A bulk donor with spin–orbit coupling along one axis, in a Zeeman field

In effective atomic units, H = ½p² + 1.5σ_yp_z − 0.05σ_z − 1/r, with Pauli matrices σ. Enclose E, the lowest level with L_z = m = 0 and even parity under z → −z combined with σ_z, in the 3D continuum.

Bounds, including intermediate ones, are rounded outwards (lower ones down, upper ones up). Gaps and percentages come from the printed numbers.

Without the attraction, H₀ has the lowest band ½p² − √((1.5p_z)² + 0.05²). At its minimum the spin makes an angle with the field whose cosine is 1/45, and the energy is E₀ = −1.5²/2 − 0.05²/4.5 ≈ −1.12556.

Absorbing the coupling into a matrix gauge field costs at most 2.25/2, so the diamagnetic inequality gives E ≥ −0.5 − 1.125 − 0.05 = −1.675. Giving 0.195p² to the attraction puts its lowest level in this sector, n = 1, at −0.5/0.39. Then the band of H₀ − 0.195p² starts at −1.5²/1.22 − 0.61·0.05²/4.5 ≥ −1.8447. Together, E ≥ −3.1268. From above, the trial function e^(−λr) with nℓ, spin = 1s, ↑ has ⟨H⟩ = 0.5λ² − λ − 0.05, and λ = 1 gives E ≤ −0.55.

To prove E ≥ ε, show that H − ε has no negative eigenvalue. For a share t of the kinetic energy, write H − ε = [t(p² + λ²)/2 − 1/r] + W. The bracket is diagonal in the Sturmians, which are Coulomb functions with the common exponent λ and ⟨1/r⟩ = 1. Its entries are tλn − 1, with n = radial nodes + ℓ + 1, so only the first few are negative. If W ≥ 0, then W ≥ WP(PWP)⁻¹PW for any projector P (Aronszajn), and with P on a few Sturmians that leaves a finite matrix. For one function φ, with w = ⟨s, Wφ⟩ on each Sturmian s, the determinant changes sign, so that one negative eigenvalue is lifted, if ⟨φ, Wφ⟩ + Σw²/(tλn − 1) < 0. Sturmians left out of a table have w = 0.

Take t = 0.29, λ = 2.2 and ε = −2.29. Then the band of H₀ − 0.145p² starts at −1.5²/1.42 − 0.71·0.05²/4.5 ≥ −1.58491. That is at least ε + tλ²/2 = −1.5882, so W ≥ 0. For the single Sturmian φ with nℓ, spin = 1s, ↑,
  Wφ = [1.562/r − 0.13 + 1.5σ_yp_z − 0.05σ_z]φ.
The table has each operator's element between s and φ at λ = 1. By scaling, w is their sum with the weights −0.13/2.2 ≈ −0.059091, 1.5 and −0.05/2.2 ≈ −0.022727, plus 1.562 for s = φ.
s (nℓ, spin) | overlap | σ_yp_z | σ_z | w | tλn − 1 | w²/(tλn − 1)
1s, ↑ | 1 | 0 | 1 | 1.480 | −0.362 | −6.051
2s, ↑ | −√2/2 | 0 | −√2/2 | 0.05785 | 0.276 | 0.012
2p, ↓ | 0 | −√2/2 | 0 | −1.061 | 0.276 | 4.079
The last column and ⟨φ, Wφ⟩ = 1.480 add up to −0.48 < 0. That lifts the bracket's only negative entry, so E ≥ −2.29.

Now P takes all Sturmians with n ≤ N. The upper bound is Rayleigh–Ritz's in the same shells, with its own λ, and both are checked in interval arithmetic.
N | functions | λ | t | lower | upper | gap/binding | seconds, given λ
1 | 1 | 2.1 | 0.3 | −2.27 | −0.5 | 3.5 | 0.01
2 | 3 | 2 | 0.24 | −1.97 | −1.20 | 1.5 | 0.009
3 | 6 | 1.9 | 0.204 | −1.79 | −1.46 | 0.65 | 0.01
5 | 15 | 1.9 | 0.17 | −1.663 | −1.604 | 0.12 | 0.01
7 | 28 | 1.9 | 0.16 | −1.6347 | −1.6265 | 0.016 | 0.01
10 | 55 | 1.9 | 0.16 | −1.63056 | −1.63021 | 6.9e-4 | 0.01
14 | 105 | 1.9 | 0.16 | −1.6304002 | −1.6303960 | 8.3e-6 | 0.02
20 | 210 | 1.9 | 0.16 | −1.6303983782 | −1.6303983737 | 8.9e-9 | 0.05
With E₀ = −1013/900, the binding energy obeys 0.5048428181 ≤ E₀ − E ≤ 0.5048428227, and relative gaps use its lower end. The earlier lower bounds fall short of the best upper one by 8.8% (diamagnetic inequality), 296% (shared kinetic energy) and 131% (one-function projection).

Perturbation theory from −1/2 adds −0.05 at first order, and −1.125 (ℓ = 1) at second order. Its total, −1.6750, is below the best lower bound by 8.8% of the binding energy.

Keeping only the lowest angular momenta, at N = 10 and the same λ, with t searched afresh:
max ℓ | its weight in ψ at N = 20 (uncertified) | lower | upper
0 | 0.3207 | −2.28 | −0.5
1 | 0.3380 | −1.96 | −1.23
2 | 0.1981 | −1.79 | −1.49
3 | 0.0863 | −1.698 | −1.579
4 | 0.0362 | −1.657 | −1.611

The best Ritz function's moments (uncertified), with the first trial's in brackets, are ⟨1/r⟩ ≈ 1.01 (1.00), ⟨r⟩ ≈ 1.48 (1.50), ⟨σ_yp_z⟩ ≈ −1.49 (0) and ⟨σ_z⟩ ≈ 0.121 (1.00).

Varying the Zeeman field:
Zeeman field | E₀ | binding at least | at most
0 | −1.125 | 0.49999 | 0.50001
0.025 | −1.125 | 0.50239 | 0.50240
0.05 | −1013/900 | 0.50484 | 0.50485
0.1 | −2029/1800 | 0.50990 | 0.50991
0.2 | −2041/1800 | 0.52072 | 0.52073

The sector's lowest level of H + gσ_z is concave in g, and its slope is the mean ⟨σ_z⟩. So the chords between lower bounds at ±g and E ≤ −1.6303983737 enclose that mean.
g | lower at g | lower at −g | mean ≥ | ≤
0.01 | −1.6292122224 | −1.6316378724 | 0.1186 | 0.1240
0.002 | −1.6301568815 | −1.6306420084 | 0.1207 | 0.1219
0.0002 | −1.6303741325 | −1.6304226452 | 0.12120 | 0.12136